A ground-state bootstrap for a spin-½ chain with XX, XZ and X terms

Each site n ∈ ℤ has a spin ½, with Pauli matrices Xₙ, Yₙ, Zₙ, and

H = Σₙ [XₙXₙ₊₁ − 0.5 XₙZₙ₊₁ − 2 Xₙ].

Without a trial state, bound ⟨XₙZₙ₊₁⟩ and the energy per site, e, in every translation-invariant ground state.

Bounds are rounded outwards (lower ones down, upper ones up). Widths and percentages come from the printed bounds.

A ground state is stationary and no local operator A can lower its energy, so ⟨[H, A]⟩ = 0 and ⟨A†[H, A]⟩ ≥ 0. Here

[H, Xₙ] = 2i(−0.5Xₙ₋₁Yₙ),
[H, Yₙ] = 2i(−2Zₙ + 0.5Xₙ₋₁Xₙ + Xₙ₋₁Zₙ + ZₙXₙ₊₁ − 0.5ZₙZₙ₊₁),
[H, Zₙ] = 2i(2Yₙ − Xₙ₋₁Yₙ − YₙXₙ₊₁ + 0.5YₙZₙ₊₁).

A semidefinite program over locally translation-invariant density matrices on three spins gives only ⟨XₙZₙ₊₁⟩ ≥ −0.708. Each line adds one equation, or the real part of one inequality, rescaled and with its strings translated to the origin. It was picked for its gain and brevity, from up to 12 violated ones tried at that step. Its value at the previous optimum and the program's new bound follow. Any last steps that gained almost nothing are left out.
- A = 2Y₂ + iZ₂ − 2iX₁X₂: ⟨38X₁ − 8Z₁ − 20X₁X₂ + 25X₁Z₂ − 2X₁Y₂Y₃ − 4X₁Z₂X₃ + 2X₁Z₂Z₃⟩ ≥ 24 (was −17.68), and now ⟨XₙZₙ₊₁⟩ ≥ 0.145.
- A = X₁ + iY₁ − Z₁: ⟨14X₁ + 2Z₁ − 7X₁X₂ + 2X₁Z₂ − 2Z₁X₂ + Z₁Z₂⟩ ≥ 8 (was 5.98), and now ⟨XₙZₙ₊₁⟩ ≥ 0.315.
- A = Y₁: ⟨4Z₁ − X₁X₂ − 2X₁Z₂ − 2Z₁X₂ + Z₁Z₂⟩ = 0 (was 0.88), and now ⟨XₙZₙ₊₁⟩ ≥ 0.375.
- A = X₁X₂ + 2iY₁X₂ − 2Z₁X₂: ⟨30X₁ + 4Z₁ − 15X₁X₂ + X₁Z₂ − 2Z₁X₂ − Z₁Z₂⟩ ≥ 16 (was 15.74), and now ⟨XₙZₙ₊₁⟩ ≥ 0.382.

Starting afresh from ⟨XₙZₙ₊₁⟩ ≤ 0.708:
- A = X₁Y₂: ⟨X₁ + 2Z₁ − 4X₁Z₂ − X₁Y₂Y₃ + 2X₁Z₂X₃ − X₁Z₂Z₃⟩ = 0 (was −2.83), and now ⟨XₙZₙ₊₁⟩ ≤ 0.644.
- A = Y₁X₂: ⟨2Z₁ − 4Z₁X₂ + X₁X₂X₃ + 2X₁Z₂X₃⟩ = 0 (was 0.21), and now ⟨XₙZₙ₊₁⟩ ≤ 0.628.

Starting afresh from e ≤ 3.031:
- A = 2Y₁Z₂ + Z₁Y₂ + 2iZ₁Z₂: ⟨128X₁ − 12Z₁ − 84X₁X₂ + 21X₁Z₂ − 16X₁X₃ + 4X₁Z₃ + 24X₁X₂X₃ − 8X₁X₂Z₃⟩ ≥ 48 (was −254.47), and now e ≤ −0.470.
- A = X₁X₂ + 2iY₁X₂ − 2Z₁X₂: ⟨30X₁ + 4Z₁ − 15X₁X₂ + X₁Z₂ − 2Z₁X₂ − Z₁Z₂⟩ ≥ 16 (was 5.37), and now e ≤ −1.058.
- A = X₂ + iX₁Y₂ − X₁Z₂: ⟨17X₁ − 4Z₁ − 8X₁X₂ + 10X₁Z₂ + X₁Y₂Y₃ − 4X₁Z₂X₃ + X₁Z₂Z₃⟩ ≥ 10 (was 7.27), and now e ≤ −1.177.

The state may be averaged over complex conjugation and over the Pauli strings that commute with H, which settles many equations. With the remaining ones that fit the window (for single strings A within it), and the inequalities of all A on k adjacent spins, the bounds are as follows. Widths are those of e, relative to the estimate |e| ≈ 1.30346 from the trial state below.

spins | k | equations | ⟨XₙZₙ₊₁⟩ | e | width / |e| | time
3 | 2 | 5 | 0.505 to 0.622 | −1.3086 to −1.252 | 4.3% | 0.1 s
4 | 3 | 22 | 0.604 to 0.622 | −1.3086 to −1.3011 | 0.58% | 0.9 s
5 | 3 | 92 | 0.6034 to 0.6124 (unconverged) | −1.3045 to −1.3005 (unconverged) | 0.31% | 3 s
6 | 3 | 376 | 0.6081 to 0.6124 | −1.3045 to −1.3027 | 0.14% | 68 s

A matrix-product state of bond dimension 16 has ⟨XₙZₙ₊₁⟩ = 0.6098 and proves e ≤ −1.30346. On five spins:

conditions | ⟨XₙZₙ₊₁⟩
equations only | −0.594 to 0.6124
equations, k = 1 | 0.390 to 0.6124
equations, k = 2 | 0.556 to 0.6124
equations, k = 3 | 0.6034 to 0.6124 (unconverged)
e ≤ −1.30346 only | 0.607 to 0.618
equations, k = 3, e ≤ −1.30346 | 0.6097 to 0.6124

Without a trial state, the best bounds are 0.6081 ≤ ⟨XₙZₙ₊₁⟩ ≤ 0.6124 and −1.3045 ≤ e ≤ −1.3027. They come from the first table's row for six spins. The programs' certificates are not printed.